Density-matrix bounds for diazomethane (H₂CNN) as C–N1–N2 bends, (8e, 8o)

The model geometry is planar C2v, with these bond lengths in Å: C–N1 1.29; N1–N2 1.14; each C–H 1.08. Angles: C–N1–N2 180°, H1–C–N1 118°. From there the angle C–N1–N2 is set to θ = 105°, 120°, 135°, 150°, 165° and 180°, the two arms turning rigidly in the molecular plane, so that the dihedral H1–C–N1–N2 is 180°. At each point H is the Coulomb Hamiltonian of 8 electrons in the 8 natural orbitals of a ¹A′ CASSCF/def2-SVP solution, with 7 inner orbitals (6 a′, 1 a″) kept full. This finite model is defined by its integrals in double precision, and its lower bounds say nothing about the continuum.

Orbitals at 165° (Cs labels; main atomic weights):
1 (a′): σ(C–N1); N1 2s 42%, C 2p 31%
2 (a′): σ(N1–N2); N2 2p 47%, N1 2p 37%
3 (a″): π(N1–N2); N2 2p 64%, N1 2p 31%
4 (a′): in-plane π(N1–N2); N1 2p 56%, N2 2p 42%
5 (a′): in-plane π*(N1–N2); N2 2p 56%, N1 2p 39%
6 (a″): π*(C–N1, N1–N2); N1 2p 40%, N2 2p 33%
7 (a′): σ*(N1–N2); N2 2p 32%, N1 2s 31%, N2 2s 16%
8 (a′): σ*(C–N1); C 2p 36%, N1 2p 23%, C 2s 21%

E(θ) is H's lowest singlet eigenvalue, in millihartree (mEh) from −147.718 hartree. The correlation energy will mean its depth below the restricted Hartree–Fock solution of H that is reached from Φ, the closed-shell determinant of these orbitals with most weight in that state. How do the lower bounds hold up along this path, and do MP2 or coupled cluster fall below them?

Energy bounds are rounded outwards (lower ones down, upper ones up), and MP2, CCSD and CCSD(T) energies towards E. The bounds' gaps, and the percentages that follow, come from the printed numbers.

⟨H⟩ is linear in the one- and two-electron density matrices (the moments), so its minimum under conditions that every state obeys is a lower bound, here certified in interval arithmetic. The minimizing moments are called the optimum. With annihilators a, occupations n = a†a and their total N, ⟨B†B⟩ ≥ 0 for any linear combination B of monomials aa (D), a†a† (Q) or a†a (G). For aaa (T1) or a†aa (T2), the three-electron terms cancel in ⟨B†B + BB†⟩ ≥ 0. The moments are spin-invariant, and obey the sum rules ⟨X(N − 8)⟩ = ⟨XS_z⟩ = 0 for X = 1 or a†a.

Full CI gives the trial state Ψ (¹A′), which is numerically exact, so the gaps below are the lower bounds' own slack.
θ | natural occupations | weight of Φ | correlation energy | E ≤
105° | 1.99 1.98 1.96 1.94 0.06 0.04 0.02 0.01 | 0.94 | 132 | −30.380
120° | 1.99 1.98 1.96 1.93 0.07 0.04 0.02 0.01 | 0.93 | 140 | −79.414
135° | 1.99 1.98 1.95 1.93 0.07 0.05 0.02 0.01 | 0.93 | 145 | −114.058
150° | 1.99 1.98 1.95 1.93 0.07 0.05 0.02 0.01 | 0.93 | 147 | −136.411
165° | 1.99 1.98 1.95 1.93 0.07 0.05 0.02 0.01 | 0.93 | 147 | −148.772
180° | 1.99 1.98 1.95 1.94 0.07 0.05 0.02 0.01 | 0.93 | 147 | −152.708

Lower bounds, with each gap as a share of the correlation energy:
θ | DQ | DQG | DQG+T1 | DQG+T1+T2
105° | −868 (635%) | −45.26 (11%) | −35.82 (4.1%) | −30.991 (0.46%)
120° | −901 (587%) | −94.46 (11%) | −85.14 (4.1%) | −80.128 (0.51%)
135° | −918 (554%) | −128.78 (10%) | −119.78 (3.9%) | −114.833 (0.53%)
150° | −931 (541%) | −150.71 (9.7%) | −142.05 (3.8%) | −137.220 (0.55%)
165° | −939 (538%) | −162.73 (9.5%) | −154.35 (3.8%) | −149.596 (0.56%)
180° | −943 (538%) | −166.53 (9.4%) | −158.26 (3.8%) | −153.535 (0.56%)
mean seconds | 0.2 | 0.3 | 0.8 | 6.1

Next is the DQG optimum, uncertified. An eigenvalue is the least value of a condition's mean square over B with coefficients of norm 1 (– if above −10⁻⁵).
θ | DQG gap | largest difference from Ψ's occupations | T1 eigenvalue | T2 eigenvalue | gap closed by T1
105° | 14.88 | 0.0097 | −0.0075 | −0.0095 | 63%
120° | 15.046 | 0.011 | −0.0077 | −0.0098 | 62%
135° | 14.722 | 0.011 | −0.0071 | −0.0091 | 61%
150° | 14.299 | 0.011 | −0.0066 | −0.0084 | 61%
165° | 13.958 | 0.0098 | −0.0061 | −0.0080 | 60%
180° | 13.822 | 0.0094 | −0.0059 | −0.0078 | 60%

At 105°, Ψ has the leading weights |22220000⟩ 0.938, |22202000⟩ 0.015, |22111100⟩ 0.014 (digits are occupations of that point's natural orbitals, in order). The DQG optimum violates T2, for example on orbitals 4 [in-plane π(N1–N2)], 5 [in-plane π*(N1–N2)] and 6 [π*(C–N1, N1–N2)]. Take B₁ = a†₆↓a₆↑a₅↑ and B₂ = a†₄↓a₅↑a₄↑ (braces are anticommutators).
rounded mean of | Ψ | DQG
{B₁†, B₁} = n₅↑n₆↑(1−n₆↓) + (1−n₅↑)(1−n₆↑)n₆↓ = n₆↓ + n₅↑n₆↑ − n₅↑n₆↓ − n₆↑n₆↓ | 0.0075 | 0.0049
{B₂†, B₂} = n₄↑(1−n₄↓)n₅↑ + (1−n₄↑)n₄↓(1−n₅↑) | 0.0021 | 0.0012
{B₁†, B₂} = −[n₅↑ + (1−n₅↑)]a†₄↓a†₆↑a₆↓a₄↑ = −a†₄↓a†₆↑a₆↓a₄↑ | −0.0022 | −0.0038
In the last column the cross term's size exceeds the Cauchy–Schwarz limit √(0.0049×0.0012) = 0.0024. For B = B₁ + B₂, ⟨B†B + BB†⟩ = 0.0049 + 0.0012 − 2×0.0038 = −0.0015, against 0.0052 in Ψ. Alone, this 2×2 block, the better of two tried, gives E ≥ −45.22, closing 0.3% of the gap.

At 120°, where the DQG gap is largest in mEh, Ψ has the leading weights |22220000⟩ 0.931, |22202000⟩ 0.020, |22111100⟩ 0.016. The DQG optimum violates T2, for example on orbitals 4 [in-plane π(N1–N2)], 5 [in-plane π*(N1–N2)] and 6 [π*(C–N1, N1–N2)]. Take B₁ = a†₆↓a₆↑a₅↑ and B₂ = a†₄↓a₅↑a₄↑.
rounded mean of | Ψ | DQG
{B₁†, B₁} = n₅↑n₆↑(1−n₆↓) + (1−n₅↑)(1−n₆↑)n₆↓ = n₆↓ + n₅↑n₆↑ − n₅↑n₆↓ − n₆↑n₆↓ | 0.0076 | 0.0046
{B₂†, B₂} = n₄↑(1−n₄↓)n₅↑ + (1−n₄↑)n₄↓(1−n₅↑) | 0.0025 | 0.0021
{B₁†, B₂} = −[n₅↑ + (1−n₅↑)]a†₄↓a†₆↑a₆↓a₄↑ = −a†₄↓a†₆↑a₆↓a₄↑ | −0.0025 | −0.0046
In the last column the cross term's size exceeds the Cauchy–Schwarz limit √(0.0046×0.0021) = 0.0031. For B = B₁ + B₂, ⟨B†B + BB†⟩ = 0.0046 + 0.0021 − 2×0.0046 = −0.0025, against 0.0051 in Ψ. Alone, this 2×2 block gives E ≥ −94.43, closing 0.2% of the gap.

That optimum also violates T1, for example on orbitals 3 [π(N1–N2)], 4 [in-plane π(N1–N2)] and 5 [in-plane π*(N1–N2)]. Take B₁ = a₅↓a₄↑a₃↑ and B₂ = a₅↑a₄↑a₃↓.
rounded mean of | Ψ | DQG
{B₁†, B₁} = n₃↑n₄↑n₅↓ + (1−n₃↑)(1−n₄↑)(1−n₅↓) = 1 − n₃↑ − n₄↑ − n₅↓ + n₃↑n₄↑ + n₃↑n₅↓ + n₄↑n₅↓ | 0.0082 | 0.0046
{B₂†, B₂} = n₃↓n₄↑n₅↑ + (1−n₃↓)(1−n₄↑)(1−n₅↑) | 0.0027 | 0.0015
{B₁†, B₂} = [n₄↑ + (1−n₄↑)]a†₃↑a†₅↓a₅↑a₃↓ = a†₃↑a†₅↓a₅↑a₃↓ | 0.0025 | 0.0047
In the last column the cross term's size exceeds the Cauchy–Schwarz limit √(0.0046×0.0015) = 0.0026. For B = B₁ − B₂, ⟨B†B + BB†⟩ = 0.0046 + 0.0015 − 2×0.0047 = −0.0033, against 0.0059 in Ψ. Alone, this 2×2 block gives E ≥ −94.44, closing 0.1% of the gap.

At 165°, Ψ has the leading weights |22220000⟩ 0.930, |22202000⟩ 0.018, |22111100⟩ 0.017. The DQG optimum violates T1, for example on orbitals 1 [σ(C–N1)], 6 [π*(C–N1, N1–N2)] and 8 [σ*(C–N1)]. For B = a₈↑a₆↓a₁↑, {B†, B} = n₁↑n₆↓n₈↑ + (1−n₁↑)(1−n₆↓)(1−n₈↑) = 1 − n₁↑ − n₆↓ − n₈↑ + n₁↑n₆↓ + n₁↑n₈↑ + n₆↓n₈↑ has the mean 0.0016 in Ψ, but −0.0016 in that optimum. Alone, this inequality gives E ≥ −162.65, closing 0.6% of the gap.

That optimum also violates T2, for example on orbitals 3 [π(N1–N2)], 5 [in-plane π*(N1–N2)] and 6 [π*(C–N1, N1–N2)]. For B = a†₅↓a₆↑a₃↑, {B†, B} = n₃↑(1−n₅↓)n₆↑ + (1−n₃↑)n₅↓(1−n₆↑) = n₅↓ − n₃↑n₅↓ + n₃↑n₆↑ − n₅↓n₆↑ has the mean 0.0012 in Ψ, but −0.0013 in that optimum. Alone, this inequality gives E ≥ −162.70, closing 0.2% of the gap.

MP2, CCSD (iterated from the CISD amplitudes) and CCSD(T) are floating-point values for the same H, on the restricted Hartree–Fock solution that Φ relaxes to.
θ | HOMO–LUMO gap (hartree) | MP2 | CCSD | CCSD(T)
105° | 0.85 | −19.0 | −27.9 | −29.46
120° | 0.79 | −67.5 | −76.7 | −78.29
135° | 0.79 | −104.0 | −111.6 | −112.78
150° | 0.80 | −128.4 | −134.2 | −135.04
165° | 0.82 | −142.2 | −146.7 | −147.36
180° | 0.83 | −146.5 | −150.7 | −151.29
All the values shown lie above the upper bounds, and so above E.

One point's lower bound and another's upper bound enclose E(105°) − E(180°), which the trial energies put at 122.328.
conditions | at least | at most | width over that
DQG | −45.26 − (−152.708) = 107.448 | −30.380 − (−166.53) = 136.15 | 23%
DQG+T1 | −35.82 − (−152.708) = 116.888 | −30.380 − (−158.26) = 127.88 | 9.0%
DQG+T1+T2 | −30.991 − (−152.708) = 121.717 | −30.380 − (−153.535) = 123.155 | 1.2%
DQG+T1+T2 proves that 180° is the lowest of these points in this orbital space, whereas DQG+T1 cannot rule out 165°.